Density-matrix bounds for nitramide (N₂H₂O₂) as it twists about N1–N2, (8e, 8o)

The model geometry is planar C2v, with these bond lengths in Å: N1–N2 1.35; N2–O1, N2–O2 1.21; N1–H1, N1–H2 1.01. Angles: O1–N2–N1 116°, H1–N1–N2 117°. From there the two halves turn rigidly about N1–N2, until the dihedral H1–N1–N2–O1 is θ = 180°, 160°, 140°, 125°, 110°, 100° and 90°. At each point H is the Coulomb Hamiltonian of 8 electrons in the 8 natural orbitals of a ¹A CASSCF/cc-pVDZ solution, with 12 inner orbitals (6 a, 6 b) kept full. This finite model is defined by its integrals in double precision, and its lower bounds say nothing about the continuum.

Orbitals at 180° (C2 labels; main atomic weights):
1 (a): σ(N–N, N–H); N1 2s 62%, H 1s 25%
2 (b): σ(N–H); N1 2p 62%, H 1s 36%
3 (a): σ(N1–N2); N1 2p 49%, N2 2p 27%
4 (a): nonbonding π; O 2p 99%
5 (b): π*(N–N, N–O); O 2p 47%, N2 2p 43%
6 (a): σ*(N1–N2); N1 2p 34%, N2 2p 27%, N2 2s 17%
7 (b): σ*(N–H); H 1s 60%, N1 2p 34%
8 (a): σ*(N–H); H 1s 58%, N1 2s 23%

E(θ) is H's lowest singlet eigenvalue, in millihartree (mEh) from −259.657 hartree. The correlation energy will mean its depth below the restricted Hartree–Fock solution of H that is reached from Φ, the closed-shell determinant of these orbitals with most weight in that state. How do the lower bounds hold up along this path, and do MP2 or coupled cluster fall below them?

Energy bounds are rounded outwards (lower ones down, upper ones up), and MP2, CCSD and CCSD(T) energies towards E. The bounds' gaps, and the percentages that follow, come from the printed numbers.

⟨H⟩ is linear in the one- and two-electron density matrices (the moments), so its minimum under conditions that every state obeys is a lower bound, here certified in interval arithmetic. The minimizing moments are called the optimum. With annihilators a, occupations n = a†a and their total N, ⟨B†B⟩ ≥ 0 for any linear combination B of monomials aa (D), a†a† (Q) or a†a (G). For aaa (T1) or a†aa (T2), the three-electron terms cancel in ⟨B†B + BB†⟩ ≥ 0. The moments are spin-invariant, and obey the sum rules ⟨X(N − 8)⟩ = ⟨XS_z⟩ = 0 for X = 1 or a†a.

Full CI gives the trial state Ψ (¹A), which is numerically exact, so the gaps below are the lower bounds' own slack.
θ | natural occupations | weight of Φ | correlation energy | E ≤
180° | 1.99 1.98 1.98 1.92 0.08 0.02 0.02 0.02 | 0.93 | 100 | −100.782
160° | 1.99 1.98 1.98 1.91 0.09 0.02 0.02 0.02 | 0.93 | 102 | −98.220
140° | 1.99 1.98 1.98 1.90 0.10 0.02 0.02 0.02 | 0.92 | 107 | −91.748
125° | 1.99 1.98 1.98 1.88 0.12 0.02 0.02 0.02 | 0.92 | 112 | −86.136
110° | 1.99 1.98 1.98 1.87 0.13 0.02 0.02 0.02 | 0.91 | 116 | −81.542
100° | 1.99 1.98 1.98 1.86 0.14 0.02 0.02 0.02 | 0.90 | 118 | −79.668
90° | 1.99 1.98 1.98 1.86 0.14 0.02 0.02 0.02 | 0.90 | 119 | −79.018

Lower bounds, with each gap as a share of the correlation energy:
θ | DQ | DQG | DQG+T1 | DQG+T1+T2
180° | −420 (319%) | −108.27 (7.5%) | −102.214 (1.4%) | −100.902 (0.12%)
160° | −432 (327%) | −106.16 (7.8%) | −99.765 (1.5%) | −98.346 (0.12%)
140° | −455 (339%) | −100.41 (8.1%) | −93.512 (1.6%) | −91.885 (0.13%)
125° | −473 (345%) | −95.22 (8.1%) | −88.047 (1.7%) | −86.280 (0.13%)
110° | −486 (349%) | −90.86 (8.0%) | −83.56 (1.7%) | −81.691 (0.13%)
100° | −491 (349%) | −89.04 (7.9%) | −81.72 (1.7%) | −79.819 (0.13%)
90° | −492 (347%) | −88.39 (7.9%) | −81.09 (1.7%) | −79.169 (0.13%)
mean seconds | 0.1 | 0.2 | 0.5 | 4.1

Next is the DQG optimum, uncertified. An eigenvalue is the least value of a condition's mean square over B with coefficients of norm 1 (– if above −10⁻⁵).
θ | DQG gap | largest difference from Ψ's occupations | T1 eigenvalue | T2 eigenvalue | gap closed by T1
180° | 7.488 | 0.0037 | −0.0051 | −0.012 | 81%
160° | 7.94 | 0.0038 | −0.0057 | −0.011 | 81%
140° | 8.662 | 0.0040 | −0.0060 | −0.012 | 80%
125° | 9.084 | 0.0040 | −0.0060 | −0.012 | 79%
110° | 9.318 | 0.0041 | −0.0060 | −0.012 | 78%
100° | 9.372 | 0.0041 | −0.0059 | −0.012 | 78%
90° | 9.372 | 0.0041 | −0.0059 | −0.012 | 78%

At 180°, Ψ has the leading weights |22220000⟩ 0.933, |22202000⟩ 0.040, |22020200⟩ 0.0055 (digits are occupations of that point's natural orbitals, in order). The DQG optimum violates T1, for example on orbitals 3 [σ(N1–N2)], 5 [π*(N–N, N–O)] and 6 [σ*(N1–N2)]. For B = a₆↑a₅↑a₃↑ (braces are anticommutators), {B†, B} = n₃↑n₅↑n₆↑ + (1−n₃↑)(1−n₅↑)(1−n₆↑) = 1 − n₃↑ − n₅↑ − n₆↑ + n₃↑n₅↑ + n₃↑n₆↑ + n₅↑n₆↑ has the mean 0.003 in Ψ, but −0.003 in that optimum. Alone, this inequality gives E ≥ −108.25, closing 0.3% of the gap.

That optimum also violates T2, for example on orbitals 3 [σ(N1–N2)], 4 [nonbonding π] and 6 [σ*(N1–N2)]. For B = a†₄↑a₆↑a₃↑, {B†, B} = n₃↑(1−n₄↑)n₆↑ + (1−n₃↑)n₄↑(1−n₆↑) = n₄↑ − n₃↑n₄↑ + n₃↑n₆↑ − n₄↑n₆↑ has the mean 0.003 in Ψ, but −0.003 in that optimum. Alone, this inequality gives E ≥ −108.25, closing 0.3% of the gap.

At 100°, where the DQG gap is largest in mEh, Ψ has the leading weights |22220000⟩ 0.905, |22202000⟩ 0.068, |22020200⟩ 0.0052. The DQG optimum violates T1, for example on orbitals 3 [σ(N1–N2)], 5 [π*(N–O)] and 6 [σ*(N1–N2)]. For B = a₆↑a₅↓a₃↑, {B†, B} = n₃↑n₅↓n₆↑ + (1−n₃↑)(1−n₅↓)(1−n₆↑) = 1 − n₃↑ − n₅↓ − n₆↑ + n₃↑n₅↓ + n₃↑n₆↑ + n₅↓n₆↑ has the mean 0.003 in Ψ, but −0.002 in that optimum. Alone, this inequality gives E ≥ −89.00, closing 0.4% of the gap.

That optimum also violates T2, for example on orbitals 3 [σ(N1–N2)], 4 [nonbonding] and 6 [σ*(N1–N2)]. For B = a†₄↓a₆↑a₃↑, {B†, B} = n₃↑(1−n₄↓)n₆↑ + (1−n₃↑)n₄↓(1−n₆↑) = n₄↓ − n₃↑n₄↓ + n₃↑n₆↑ − n₄↓n₆↑ has the mean 0.003 in Ψ, but −0.003 in that optimum. Alone, this inequality gives E ≥ −89.00, closing 0.4% of the gap.

At 90°, Ψ has the leading weights |22220000⟩ 0.904, |22202000⟩ 0.069, |22020200⟩ 0.0052. The DQG optimum violates T2, for example on orbitals 3 [σ(N1–N2)], 4 [nonbonding] and 6 [σ*(N1–N2)]. For B = a†₄↓a₆↑a₃↑, {B†, B} = n₃↑(1−n₄↓)n₆↑ + (1−n₃↑)n₄↓(1−n₆↑) = n₄↓ − n₃↑n₄↓ + n₃↑n₆↑ − n₄↓n₆↑ has the mean 0.003 in Ψ, but −0.003 in that optimum. Alone, this inequality, the better of two tried, gives E ≥ −88.34, closing 0.5% of the gap.

MP2, CCSD (iterated from the CISD amplitudes) and CCSD(T) are floating-point values for the same H, on the restricted Hartree–Fock solution that Φ relaxes to.
θ | HOMO–LUMO gap (hartree) | MP2 | CCSD | CCSD(T)
180° | 0.66 | −72.4 | −100.41 | −100.660
160° | 0.65 | −69.0 | −97.83 | −98.093
140° | 0.63 | −60.4 | −91.31 | −91.607
125° | 0.61 | −52.5 | −85.66 | −85.983
110° | 0.60 | −45.9 | −81.03 | −81.381
100° | 0.59 | −43.1 | −79.14 | −79.503
90° | 0.59 | −42.1 | −78.48 | −78.852
All the values shown lie above the upper bounds, and so above E.

One point's lower bound and another's upper bound enclose E(90°) − E(180°), which the trial energies put at 21.764.
conditions | at least | at most | width over that
DQG | −88.39 − (−100.782) = 12.392 | −79.018 − (−108.27) = 29.252 | 77%
DQG+T1 | −81.09 − (−100.782) = 19.692 | −79.018 − (−102.214) = 23.196 | 16%
DQG+T1+T2 | −79.169 − (−100.782) = 21.613 | −79.018 − (−100.902) = 21.884 | 1.2%
DQG+T1 proves that 180° is the lowest of these points in this orbital space, whereas DQG cannot rule out 160°.